Relaxation rate of a facilitated spin chain with a softened constraint

In equilibrium the sites of an infinite chain independently hold 0 or 1, with probabilities 1/5 and 4/5. Site i is redrawn at rate 1 if at least one of the sets {i − 2, i + 1} and {i − 1, i + 1, i + 2} holds only 1's, and at rate 1/20 otherwise. Bound the generator's gap Δ.

All bounds are rounded outwards (lower ones down, upper ones up). The percentage width comes from the printed bounds, as does the percentage after “at least”, which is rounded down.

Minus the generator is H = Σhᵢ, where hᵢ = g(1 − average over site i), and the rate g depends on the context, which is written with a dot for that site. Comparison with independent sites gives Δ ≥ 1/20.

On 2 free sites (in parentheses) between fixed ones, the nonzero blocks of H are
00(00,01,10,11)00 (and 4 more with this spectrum): [[8,−4,−4,0], [−1,5,0,−4], [−1,0,5,−4], [0,−1,−1,2]]/100, eigenvalues 0, 1/20 (×2), 1/10
00(00,01,10,11)11 (and 5 more with this spectrum): [[8,−4,−4,0], [−1,5,0,−4], [−1,0,81,−80], [0,−1,−20,21]]/100, characteristic polynomial x(20x − 1)(2000x² − 2200x + 181), eigenvalues 0, 1/20, 0.0896, 1.01
01(00,01,10,11)10 (and 3 more with this spectrum): [[84,−80,−4,0], [−20,100,0,−80], [−1,0,81,−80], [0,−20,−20,40]]/100, characteristic polynomial x(x − 1)(100x² − 205x + 86), eigenvalues 0, (41 − √305)/40, 1, (41 + √305)/40
10(00,01,10,11)11: [[8,−4,−4,0], [−1,81,0,−80], [−1,0,81,−80], [0,−20,−20,40]]/100, characteristic polynomial x(100x − 81)(100x² − 129x + 10), eigenvalues 0, 0.0828, 81/100, 1.21

On 3 free sites, the slowest blocks of H are
00(000,001,010,011,100,101,110,111)00 (and 1 more with this spectrum): [[12,−4,−4,0,−4,0,0,0], [−1,9,0,−4,0,−4,0,0], [−1,0,9,−4,0,0,−4,0], [0,−1,−1,6,0,0,0,−4], [−1,0,0,0,9,−4,−4,0], [0,−1,0,0,−1,6,0,−4], [0,0,−1,0,−1,0,6,−4], [0,0,0,−1,0,−1,−1,3]]/100, eigenvalues 0, 1/20 (×3), 1/10 (×3), 3/20
00(000,001,010,011,100,101,110,111)10 (and 2 more with this spectrum): [[12,−4,−4,0,−4,0,0,0], [−1,9,0,−4,0,−4,0,0], [−1,0,9,−4,0,0,−4,0], [0,−1,−1,6,0,0,0,−4], [−1,0,0,0,85,−80,−4,0], [0,−1,0,0,−20,101,0,−80], [0,0,−1,0,−1,0,82,−80], [0,0,0,−1,0,−20,−20,41]]/100, eigenvalues 0, 1/20, 0.0893, 0.0896, 0.140, …
00(000,001,010,011,100,101,110,111)11: [[12,−4,−4,0,−4,0,0,0], [−1,9,0,−4,0,−4,0,0], [−1,0,85,−80,0,0,−4,0], [0,−1,−20,25,0,0,0,−4], [−1,0,0,0,85,−80,−4,0], [0,−1,0,0,−20,101,0,−80], [0,0,−1,0,−1,0,82,−80], [0,0,0,−1,0,−20,−20,41]]/100, eigenvalues 0, 1/20, 0.0893, 0.129, 0.599, …

A short certificate, checked exactly, is M = 0.4{h₁,h₂} + 0.6{h₂,h₃} + {h₁,h₃} + ΣᵢΣ_P aᵢ(P) g(P) Pᵢ ≥ 0, where h = Σg(P) P, with one projector P for each context:
context | g | a₁, a₂, a₃ | g − Σa
00·00, 00·01, 00·10 | 1/20 | 0, 0, −0.02 | 0.07
00·11 | 1/20 | 0.01, 0, −0.03 | 0.07
01·00 | 1/20 | 0.03, −0.03, −0.02 | 0.07
01·01 | 1/20 | −1.25, 1.28, −0.05 | 0.07
01·10 | 1/20 | 0, 0.03, −0.05 | 0.07
01·11 | 1 | 0.55, 0.12, 0.26 | 0.07
10·00 | 1/20 | −0.02, 0, 0 | 0.07
10·01 | 1/20 | 0, −0.02, 0 | 0.07
10·10, 11·11 | 1 | 0.3, 0.2, 0.43 | 0.07
10·11 | 1 | 0.2, 0.35, 0.38 | 0.07
11·00 | 1/20 | −0.04, 0, 0.02 | 0.07
11·01 | 1/20 | −0.6, 0.4, 0.18 | 0.07
11·10 | 1 | 0.2, 0.1, 0.63 | 0.07
The anticommutators have total weight 1 at each distance up to 2, as in H², and farther terms commute and have products ≥ 0. So the translates of M add up to at most H² − 0.07H, and Δ ≥ 0.07.

Upper bounds. A test function Σₓe^(ikx)uₓ gives Δ ≤ f/S, its Dirichlet form over its variance, per site. Below, [w] is 1 where the string w occurs and 0 elsewhere. For u = [000] at k = 0, f sums probability × rate × |change|² over one direction of each move that contributes: 00(1→0)00 4/3125 × 1/100 × 9; 00(1→0)01 16/3125 × 1/100 × 4; 00(1→0)1 16/625 × 1/100 × 1; 10(1→0)00 16/3125 × 1/100 × 4; 10(1→0)01 64/3125 × 1/100 × 1; 1(1→0)00 16/625 × 1/100 × 1. S is the Fourier sum of the covariances at all distances, and both come from unrounded values. The best few distinct bounds from each length of string, with k the best multiple of π/2 or π/3 for each u:
u | mean | covariance at distance 0, 1, … | k | S | f | Δ ≤
[0] | 1/5 | 4/25 | 0 | 4/25 | 0.12084 | 0.756
[00] | 1/25 | 24/625, 4/625 | 0 | 32/625 | 364/15625 | 91/200
[10] | 4/25 | 84/625, −16/625 | π | 116/625 | 0.104 | 0.561
[000] | 1/125 | 124/15625, 24/15625, 4/15625 | 0 | 36/3125 | 97/78125 | 97/900
[110] | 16/125 | 0.112, −256/15625, −256/15625 | π | 1744/15625 | 232/3125 | 145/218
[0001] | 4/625 | 0.00636, −16/390625, −16/390625, −16/390625 | 0 | 0.00611 | 0.000705 | 0.116
[10001] | 16/3125 | 0.00509, −0.0000262, −0.0000262, −0.0000262, … | π | 0.005159 | 0.0007175 | 0.140
[100001] | 16/15625 | 0.00102, −1.05×10⁻⁶, −1.05×10⁻⁶, −1.05×10⁻⁶, … | π/3 | 0.001026 | 0.0001843 | 0.180
Optimizing u on 2, 3, 7, 9 sites (2, 4, 64, 256 parameters, 0.6 s) gives Δ ≤ 0.443, 0.10608, 0.10550, 0.10550 at k = 0.

Lower bounds. Let εₘ be the least nonzero level of m consecutive terms with the worst fixed boundary. Terms more than 2 apart commute, so their products are ≥ 0, and ‖h‖ ≤ 1. Squaring the block and adding its translates, as Knabe did, then gives Δ ≥ (mεₘ − 2²)/(m − 2), which no length below makes positive. More flexibly, a semidefinite program makes Σᵢⱼhᵢhⱼ/(m − |i − j|) − γΣhᵢ/m + Y⊗1 − 1⊗Y ≥ 0 on the block, where Y acts on the excited states of m − 1 terms, within each class of strings that they connect. Over all translates Y cancels and only distant products are missing, so H² ≥ γH and Δ ≥ γ.
m | largest matrix | εₘ ≥ | that boundary | unknowns in Y | γ | seconds
3 | 8 | 1/20 | 00…00 | 96 | 0.0982 | 0.08
4 | 16 | 1/20 | 00…00 | 448 | 0.1019 | 0.2
5 | 32 | 1/20 | 00…00 | 1920 | 0.10533 | 3
6 | 64 | 1/20 | 00…00 | – | not run | 0.05
7 | 128 | 0.049999 | 00…00 | – | not run | 0.2
8 | 256 | 0.049999 | 00…00 | – | not run | 0.9

What mattered at m = 5. Each version of that inequality is limited by a worst block state (uncertified), whose products at distance 0, 1, … add up to about the best γ, in units of its energy. With Y = 0 it has 33, ≈0, ≈0, ≈0, 67% of its energy on successive terms (averaged over degenerate states), whereas Y forces equal shares.
version | % of its energy in the leading contexts | products by distance | γ
Y = 0 | 00·11: 21, 11·00: 21, 11·01: 21, 00·01: 7, the rest: 30 | 0.0500, ≈0, ≈0, ≈0, ≈0 | 0.0499
no products beyond distance 2 | 10·01: 17, 11·00: 15, 00·11: 15, 01·10: 12, the rest: 41 | 0.070, 0.019, 0.014 | 0.1019
full | 10·01: 20, 11·00: 17, 00·11: 17, 10·00: 14, the rest: 32 | 0.068, 0.028, 0.009, 0.0004, 0.0004 | 0.10533

So 0.10533 ≤ Δ ≤ 0.10550, a width of 0.16% of the upper bound. The level ε₈ ≤ 0.050001, with 33, ≈0, ≈0, ≈0, ≈0, ≈0, ≈0, 67% of its energy on successive terms (averaged over its degenerate states), lies at least 52% below Δ: the ends put it inside the bulk gap.